Proving Temple's hypothesis for ¹Σ⁺, ³Σ⁺ and ³Π in Li₂⁴⁺ beside two charges −1 (line, R = 0.8 bohr)

Two electrons move in the continuum around fixed point charges: Li(1), X(1), Li(2) and X(2) lie on a line in that order, with spacing R, where R = 0.8. In atomic units Ĥ = h₁ + h₂ + 1/r₁₂, with h = −∇²/2 − 3/r_Li(1) + 1/r_X(1) − 3/r_Li(2) + 1/r_X(2). Energies omit the Coulomb energy among the centres, −3·3/0.8 + 1/1.6 + 9/1.6 − 3/2.4 = −6.25. The point group is C∞v, of whose rotations about the z axis only multiples of 45° are used to sort the states. In each of the sectors ¹Σ⁺ (totally symmetric), ³Σ⁺ and ³Π (transforming like x), the levels are E₀ ≤ E₁ ≤ …, with each multiplet counted once. How much repulsion must a bound on E₁ keep for Temple's inequality to bound E₀?

Bounds are rounded outwards (lower ones and ρ down, upper ones up). Gaps and widths come from the printed numbers, and the gaps are rounded up.

For a normalized ψ of K symmetrized correlated Gaussians, λ = ⟨Ĥ⟩ is an upper bound and r = (Ĥ − λ)ψ is the residual. If λ < ρ ≤ E₁, then (Ĥ − E₀)(Ĥ − ρ) ≥ 0, which gives Temple's E₀ ≥ λ − ‖r‖²/(ρ − λ). Even with half its kinetic energy, h is certified to stay above −10.9. So with T the electrons' kinetic energy and any s > 0, Ĥ + c ≥ (T + s)/2 for c = 21.8 + s/2. Dividing the product by Ĥ + c discounts the residual's short wavelengths, and gives the weighted bound E₀ ≥ λ − μ(ρ + c)/(ρ − λ) for a certified μ ≥ 2⟨r|(T + s)⁻¹|r⟩. Both norms are rounded up far enough to cover the rounding of λ.

The states of h below −0.368 are counted by the eigenvalues above 1 of its Birman–Schwinger kernel. Expanding that in 2024 Sturmians, with a bound on the rest, shows that eigenvalue number 32 is at most 0.97, so there are only 31: 11×σ + 6×π + 3×δ + φ. Gaussian orbitals |i⟩ approximate those, and 2×π + 3×σ more, marked °, allow for correlation. Bounds on their residuals prove h ≥ Σ eᵢ|i⟩⟨i| − 0.368(1 − P), where P projects on all 38. These are the main ones used below, with their radius about the centre of |charge|, their mean inverse distance from each kind of centre (which shows where they sit) and their e:

orbital | √⟨r²⟩ | ⟨1/r_Li(1)⟩ | ⟨1/r_X(1)⟩ | ⟨1/r_Li(2)⟩ | ⟨1/r_X(2)⟩ | e
1σ | 1.15 | 2.83 | 1.21 | 0.72 | 0.45 | −4.779
2σ | 0.866 | 0.79 | 1.20 | 2.79 | 1.10 | −3.929
1π | 1.81 | 0.74 | 0.72 | 0.59 | 0.45 | −1.635
3σ | 2.42 | 0.75 | 0.54 | 0.46 | 0.35 | −1.458
4σ | 2.3 | 0.66 | 0.63 | 0.65 | 0.42 | −1.258
2π | 2.6 | 0.49 | 0.50 | 0.52 | 0.46 | −0.967
5σ | 2.8 | 0.44 | 0.49 | 0.52 | 0.58 | −0.913
3π | 3.9 | 0.37 | 0.36 | 0.31 | 0.27 | −0.776
6σ | 4.7 | 0.36 | 0.29 | 0.26 | 0.22 | −0.710
4π | 5.2 | 0.27 | 0.27 | 0.28 | 0.25 | −0.533
10σ | 7.7 | 0.21 | 0.18 | 0.16 | 0.15 | −0.421
7π° | 2.4 | 0.75 | 0.87 | 1.17 | 0.69 | −0.157
12σ° | 2.7 | 1.66 | 1.03 | 0.63 | 0.45 | −0.073
13σ° | 2.8 | 2.59 | 0.83 | 0.49 | 0.34 | 0.202

Without repulsion a configuration has its bare energy, the sum of its e. A state with an electron outside P is only known to lie above −4.779 − 0.368 = −5.147, a ceiling on every bound from these orbitals. Bazley's projection restores part of the repulsion: by Cauchy–Schwarz, 1/r₁₂ is at least the operator that is (Q r₁₂ Q)⁻¹ on a set Q of configurations and 0 elsewhere, so that replacement lowers every level. A bound is set either by an eigenvalue of the matrix inside Q or by something left outside. Q starts from the lowest two configurations. Each later step adds the lowest one outside if that holds the bound down, and otherwise the one that gains most at that step. The first few give a certificate: with their bare energies D on a diagonal and a rounded matrix M ≥ Q r₁₂ Q, completing squares in D + M⁻¹ − x leaves as many negative ones as there are eigenvalues below x. That is done with the exact M⁻¹ and shown rounded, without terms under 0.0005, and rounding M and x can leave it a little below the table's row for the same configurations. The conclusions use each table's last row, and not these short certificates. Each table also shows how far below λ the two bounds on E₀ fall with that ρ, rounded up.

¹Σ⁺ has 14·15/2 (σ⊗σ) + 8·9/2 (π⊗π) + 3·4/2 (δ⊗δ) + 1·2/2 (φ⊗φ) = 148 configurations. With K = 256 (46 s), λ = −8.272799, ‖r‖² = 0.609, s = 5, c = 24.3 and μ = 1.06×10⁻⁵.

added to Q | its bare energy | ρ set by | ρ | ρ − λ | Temple gap | weighted gap
nothing |  | 1σ 2σ | −8.708 | −0.435201 | no bound | no bound
(1σ)² | −4.779 − 4.779 = −9.558 | Q's matrix | −8.353 | −0.080201 | no bound | no bound
1σ 2σ | −4.779 − 3.929 = −8.708 | Q's matrix | −7.878 | 0.394799 | 1.55 | 0.000441
1σ 3σ | −4.779 − 1.458 = −6.237 | Q's matrix | −7.865 | 0.407799 | 1.50 | 0.000428
1σ 13σ° | −4.779 + 0.202 = −4.577 | (2σ)² | −7.858 | 0.414799 | 1.47 | 0.000421
(2σ)² | −3.929 − 3.929 = −7.858 | Q's matrix | −7.850 | 0.422799 | 1.45 | 0.000413
1σ 12σ° | −4.779 − 0.073 = −4.852 | Q's matrix | −7.837 | 0.435799 | 1.40 | 0.000401
all 148 |  | Q's matrix | −7.731 | 0.541799 | 1.13 | 0.000325

In this order it takes two configurations to lift ρ above λ. For the first three, with x = −7.866:

rows of M | rows of M⁻¹, to four decimals | diagonal of D + M⁻¹ − x
0.830  −0.272  −0.206 | 1.3154  0.2362  0.1335 | −0.3766
−0.272  1.520  −0.009 | 0.2362  0.7003  0.0269 | −0.1417
−0.206  −0.009  2.045 | 0.1335  0.0269  0.5026 | 2.1316

The quadratic form is about 2.132(v₃ + 0.063v₁ + 0.013v₂)² − 0.385(v₁ − 0.609v₂)² + 0.0008v₂². Outside Q nothing is below (2σ)² at −7.858, so E₁ ≥ −7.866, against the table's −7.865.

³Σ⁺ has 14·13/2 (σ⊗σ) + 8·7/2 (π⊗π) + 3·2/2 (δ⊗δ) = 122 configurations. With K = 256 (49 s), λ = −8.0869051, ‖r‖² = 0.502, s = 5, c = 24.3 and μ = 9.11×10⁻⁶.

added to Q | its bare energy | ρ set by | ρ | ρ − λ | Temple gap | weighted gap
nothing |  | 1σ 3σ | −6.237 | 1.8499051 | 0.272 | 0.0000890
1σ 2σ | −4.779 − 3.929 = −8.708 | 1σ 3σ | −6.237 | 1.8499051 | 0.272 | 0.0000890
1σ 3σ | −4.779 − 1.458 = −6.237 | 1σ 4σ | −6.037 | 2.0499051 | 0.245 | 0.0000812
1σ 4σ | −4.779 − 1.258 = −6.037 | Q's matrix | −5.758 | 2.3289051 | 0.216 | 0.0000726
1σ 6σ | −4.779 − 0.710 = −5.489 | Q's matrix | −5.749 | 2.3379051 | 0.215 | 0.0000723
1σ 13σ° | −4.779 + 0.202 = −4.577 | Q's matrix | −5.743 | 2.3439051 | 0.215 | 0.0000722
1σ 10σ | −4.779 − 0.421 = −5.200 | Q's matrix | −5.738 | 2.3489051 | 0.214 | 0.0000720
all 122 |  | Q's matrix | −5.726 | 2.3609051 | 0.213 | 0.0000717

Dropping the repulsion already gives ρ > λ. For the first three, with x = −5.758:

rows of M | rows of M⁻¹, to four decimals | diagonal of D + M⁻¹ − x
1.729  −0.004  −0.011 | 0.5784  0.0013  0.0032 | −2.3716
−0.004  2.079  −0.093 | 0.0013  0.4820  0.0225 | 0.0030
−0.011  −0.093  1.994 | 0.0032  0.0225  0.5026 | 0.2236

The quadratic form is about −2.372(v₁ − 0.001v₂ − 0.001v₃)² + 0.224(v₃ + 0.101v₂)² + 0.0007v₂². Outside Q nothing is below 1σ 5σ at −5.692, so E₁ ≥ −5.758.

³Π has 14·8 (σ⊗π) + 8·3 (π⊗δ) + 3·1 (δ⊗φ) = 139 configurations. With K = 256 (79 s), λ = −5.80023, ‖r‖² = 0.346, s = 5, c = 24.3 and μ = 3.16×10⁻⁵. This ψ also reaches ³Φ, which Bazley's bound puts above −5.147.

added to Q | its bare energy | ρ set by | ρ | ρ − λ | Temple gap | weighted gap
nothing |  | 1σ 2π | −5.746 | 0.05423 | 6.39 | 0.01082
1σ 1π | −4.779 − 1.635 = −6.414 | 1σ 2π | −5.746 | 0.05423 | 6.39 | 0.01082
1σ 2π | −4.779 − 0.967 = −5.746 | 2σ 1π | −5.564 | 0.23623 | 1.47 | 0.00251
2σ 1π | −3.929 − 1.635 = −5.564 | 1σ 3π | −5.555 | 0.24523 | 1.42 | 0.00242
1σ 3π | −4.779 − 0.776 = −5.555 | Q's matrix | −5.342 | 0.45823 | 0.756 | 0.00131
1σ 7π° | −4.779 − 0.157 = −4.936 | Q's matrix | −5.338 | 0.46223 | 0.749 | 0.00130
1σ 4π | −4.779 − 0.533 = −5.312 | Q's matrix | −5.337 | 0.46323 | 0.747 | 0.00130
all 139 |  | Q's matrix | −5.331 | 0.46923 | 0.738 | 0.00128

Dropping the repulsion already gives ρ > λ. For the first three, with x = −5.343:

rows of M | rows of M⁻¹, to four decimals | diagonal of D + M⁻¹ − x
1.793  −0.188  −0.070 | 0.5631  0.0432  0.0219 | −0.5079
−0.188  2.508  −0.110 | 0.0432  0.4030  0.0235 | 0.0000
−0.070  −0.110  2.017 | 0.0219  0.0235  0.4978 | 0.2768

The quadratic form is about −0.508(v₁ − 0.085v₂ − 0.043v₃)² + 0.278(v₃ + 0.091v₂)² + 0.0013v₂². Outside Q nothing is below 1σ 3π at −5.555, so E₁ ≥ −5.555.

Below, E₀ is enclosed by λ and the smallest gap. Separate Ritz calculations bound E₁ from above. The width of E₀'s enclosure is given relative to the ionization energy (the ion's ground energy, from a separate trial function, less this level's upper bound: −4.775 + 8.272 = 3.497 for ¹Σ⁺, −4.775 + 8.086 = 3.311 for ³Σ⁺, −4.775 + 5.800 = 1.025 for ³Π).

sector | leading configurations of E₀ → E₁ (uncertified) | E₀ | width | E₁ | E₁ − E₀
¹Σ⁺ | (1σ)² (52%) → 1σ 2σ (51%) | [−8.273124, −8.272799] | 0.0093% | [−7.731, −7.591] | [0.541, 0.683]
³Σ⁺ | 1σ 2σ (over 99%) → 1σ 3σ (92%) | [−8.0869768, −8.0869051] | 0.0022% | [−5.726, −5.712] | [2.360, 2.375]
³Π | 1σ 1π (94%) → 1σ 2π (84%) | [−5.80151, −5.80023] | 0.12% | [−5.331, −5.310] | [0.469, 0.492]

The second Ritz value of ψ's Gaussians, −5.601 in ³Σ⁺ and −5.277 in ³Π, is above E₁ and would be a false ρ. The lowest triplet is ³Σ⁺, as the same methods give ³Π ≥ −5.80151, ³Δ ≥ −5.275 and at least −5.147 in every other sector.